The valence population of S in sextet MnS from energy bounds alone

MnS has a bond of 2.06 Å, with z pointing from Mn to S. Ĥ is the Coulomb Hamiltonian of 13 electrons (28 more are frozen) in 10 orbitals: 9σ² 10σ² 4π⁴ 1δ² 11σ¹ 5π² of Hartree–Fock (ROHF) in def2-TZVP, and the virtual combination closest to the MINAO space. Its rounded integrals define a finite-basis problem, not the continuum one. Energies are in mEh, with totals counted from E(ROHF) = −1547.352 Eh. The spin-averaged Fock levels are 9σ −805 (90% on S), 10σ −345 (77% on S), 4π −310 (95% on S), 1δ −176 (100% on Mn), 11σ −170 (99% on Mn), 5π −163 (96% on Mn) and 12σ 52 (69% on Mn). Percentages are uncertified weights of orbitals on atoms and, below, of vectors in excitations i → a of the ROHF determinant (only the largest are listed).

ψ is the lowest of 522 ⁶A₁ states (in C₂v), and A is the valence population of S, the number of electrons in its atomic orbitals. Operators are projected on these states. Atomic orbitals are the valence MINAO functions, projected on the active orbitals and Löwdin-orthogonalized. Enclose ⟨A⟩ in ψ from the concavity of the lowest energy of Ĥ + λA, using a sharp floor under the second level and these trial states, found anew at each λ in fixed orbitals: Ritz vectors in the Hartree–Fock determinant's Krylov spaces. Bounds are rounded outwards. Widths are taken from the printed bounds; other table entries, intermediate steps and diagnostics use unrounded values.

As exceptions, the worked example's bounds on ⟨A⟩, its δ, each λ* and ratios quoted in the text come from the printed numbers. The Ritz bound U is rounded up, and Temple's L down.

Shell by shell, ROHF gives 2×0.9030 (9σ) + 2×0.7733 (10σ) + 4×0.9560 (4π) + 0.0151 (11σ) + 2×0.0440 (5π) ≈ 7.280. A's spectrum lies between A₋ = 3 and A₊ = 8. With ψ as a trial state, the lowest ⁶A₁ level of Ĥ + λ(A − 7.28) obeys E₀(λ) ≤ E₀(0) + λ(⟨A⟩ − 7.28). So ⟨A⟩ is enclosed by a Ritz bound U ≥ E₀(0) and Temple's L = E − σ²/(β − E) ≤ E₀(±λ), where E and σ are a trial state's mean energy and spread. β is the second level (at λ = 0, 68% 10σ → 12σ) rounded down, and is proved by an untimed Cholesky factorization after lifting the lowest state. λ is in mEh.

Krylov 6 (6 functions) has U = −20.32. At λ = 100, L = −46.079 − 33.442²/(42 + 46.079) ≈ −58.78, so ⟨A⟩ ≥ 7.28 + (−58.78 + 20.32)/100 ≈ 6.89. At λ = −100, L = −21.418 − 22.900²/(127 + 21.418) ≈ −24.96, so ⟨A⟩ ≤ 7.28 + (−20.32 + 24.96)/100 ≈ 7.33.
λ | E | σ | β | L | ⟨A⟩
−200 | −46.27 | 30.7 | 154 | −50.98 | ≤ 7.44
−100 | −21.42 | 22.9 | 127 | −24.96 | ≤ 7.33
−50 | −17.46 | 26.8 | 110 | −23.10 | ≤ 7.34
−20 | −18.33 | 30.0 | 99 | −25.99 | ≤ 7.57
0 | −20.32 | 31.2 | 91 | −29.07 | –
20 | −23.41 | 31.9 | 82 | −33.05 | ≥ 6.64
50 | −30.02 | 32.4 | 68 | −40.74 | ≥ 6.87
100 | −46.08 | 33.4 | 42 | −58.78 | ≥ 6.89
200 | −96.45 | 38.9 | −27 | −118.24 | ≥ 6.79

Summed over excited states, the uncertified curvature −E₀″(0) is χ = 2×0.124²/113 (68% 10σ → 12σ) + 2×0.273²/173 (64% 10σ → 12σ) + 2×0.199²/178 (46% 4π 11σ → 5π 12σ) + 2×0.297²/362 (25% 10σ → 12σ) + … ≈ 0.00278. If the uncertainty δ = U − L(0) = 8.75 and χ stayed constant, ±λ would give a width of 2δ/λ + χλ, which is least, 0.44, at λ* = √(17.50/0.00278) ≈ 79. Of the actual 0.44, rounding aside, about 63% comes from curvature, 30% from the errors of L and the rest from the error of U. Upper bounds E cannot replace L: doing so at λ = ±2 would claim [7.1501, 7.1556], and miss the true 7.1443.

For each trial space, trying round λ in a range set by λ*, the excitation gap and A's spread, and with the width in units of 0.136, the distance from ROHF's 7.280 to the uncertified true 7.144:
trial | dimension | ms each | δ | λ* | best λ tried | lower | upper | width
ROHF | 1 | <0.1 | 100 | 270 | 50, −200 | 4.2 | A₊ | 28
Krylov 2 | 2 | 0.6 | 38 | 170 | ±100 | 5.9 | 7.7 | 13
Krylov 4 | 4 | 1 | 15 | 100 | ±100 | 6.58 | 7.37 | 5.8
Krylov 6 | 6 | 2 | 8.8 | 79 | ±100 | 6.89 | 7.33 | 3.2
Krylov 8 | 8 | 2 | 3.3 | 49 | ±50 | 6.97 | 7.26 | 2.1
Krylov 12 | 12 | 3 | 0.17 | 11 | ±10 | 7.108 | 7.173 | 0.48
Krylov 16 | 16 | 4 | 0.021 | 3.9 | ±5 | 7.132 | 7.156 | 0.18

From Krylov 6 to Krylov 16, δ shrinks 420-fold and the width 18-fold. The ROHF value, 7.2797, is first excluded by Krylov 8, and Krylov 16 proves that correlation in this space lowers ⟨A⟩ by 0.123 to 0.148. The net charge on S, 6 − ⟨A⟩, lies in [−1.156, −1.132]. Of the uncertified shift, −0.136, changes of occupation (chiefly 10σ −0.104, 4π −0.013, 11σ −0.010, 5π +0.012 and 12σ +0.118) supply −0.058. The other −0.078 is off-diagonal, A_pq times the density matrix, with its largest terms from 10σ–12σ (2×0.384×(−0.0526) ≈ −0.040), 4π–5π (4×0.205×(−0.0244) ≈ −0.020) and 11σ–12σ (2×0.0680×(−0.0970) ≈ −0.013).

Varying Mn–S, with new orbitals but λ kept near its best value above, Krylov 16 gives:
Mn–S | ROHF value | β − U | δ | λ | lower | upper
1.80 Å | 7.23 | 131 | 0.0093 | ±2 | 7.047 | 7.063
2.06 Å | 7.28 | 113 | 0.021 | ±5 | 7.132 | 7.156
2.30 Å | 7.16 | 93 | 0.057 | 10, −5 | 7.039 | 7.074
2.50 Å | 6.98 | 80 | 0.061 | ±10 | 6.941 | 6.973

So ⟨A⟩ is higher at 2.06 Å than at any other value shown.